The saturation field of the spin-(1, ½) Heisenberg ladder with unequal legs, and with four-spin exchange

Each cell n ∈ ℤ has spins aₙ and bₙ of lengths 1 and ½ (ħ = 1), and

H = H₀ − h Sᶻ_total, with H₀ = Σₙ [aₙ·aₙ₊₁ + 0.5 bₙ·bₙ₊₁ + 2 aₙ·bₙ − 0.25 (aₙ·bₙ₊₁)(bₙ·aₙ₊₁)].

Bracket h_sat, the least h at which the polarized state is a ground state.

Bounds are rounded outwards (lower ones down, upper ones up), but values after ≈ are rounded to the nearest.

The polarized state has ⟨H₀⟩ = 1 + 0.5 × 1/4 + 2 × 1/2 − 0.25 × 1/4 = 2.0625 per cell. A magnon (one spin lowered by a step) of momentum k costs an eigenvalue of h + T, where the Hermitian matrix T has

T_aa = −2.875 + 2 cos k, T_bb = −2.25 + 0.5 cos k, T_ab = √2 (1 − 0.125 cos k).

With u = cos k, det(h + T) = h² + 2.5uh − 5.125h + (31/32)u² − 5.4375u + 143/32. This is h(h − 2.625) at k = 0 and h² − 7.625h + 10.875 at k = π. Over all k, the largest root in h occurs at k = π. Below it a magnon lowers the energy, so h_sat ≥ h₁ = (61 + √937)/16 ≈ 5.72565.

From above, H is the sum of the translates of

K = a₁·a₂ + (1/2) b₁·b₂ + a₁·b₁ + a₂·b₂ − (1/4) (a₁·b₂)(b₁·a₂) − h[(1/2) (aᶻ₁ + aᶻ₂ + bᶻ₁ + bᶻ₂)],

whose polarized state lies below all its states with 1, 2, 3 and 4 magnons beyond h ≈ 5.725653, 4.752, 3.792 and 2.376 respectively (no larger number needs more than the highest of these), so h_sat ≤ 5.72566.

So 5.72565 ≤ h_sat ≤ 5.72566, which is within 0.00001 of h₁.

With coupling g on (aₙ·bₙ₊₁)(bₙ·aₙ₊₁), the cluster a₁…b₃ confirms each h₁ as h_sat to 0.00001:

g | h₁ | reached at
−0.125 | (125 + √3401)/32 ≈ 5.7287 | k = π
−0.375 | (119 + 3√457)/32 ≈ 5.7229 | k = π
−0.5 | (29 + √281)/8 ≈ 5.7204 | k = π
−0.75 | (55 + √1329)/16 ≈ 5.7160 | k = π
−1 | (13 + √97)/4 ≈ 5.7122 | k = π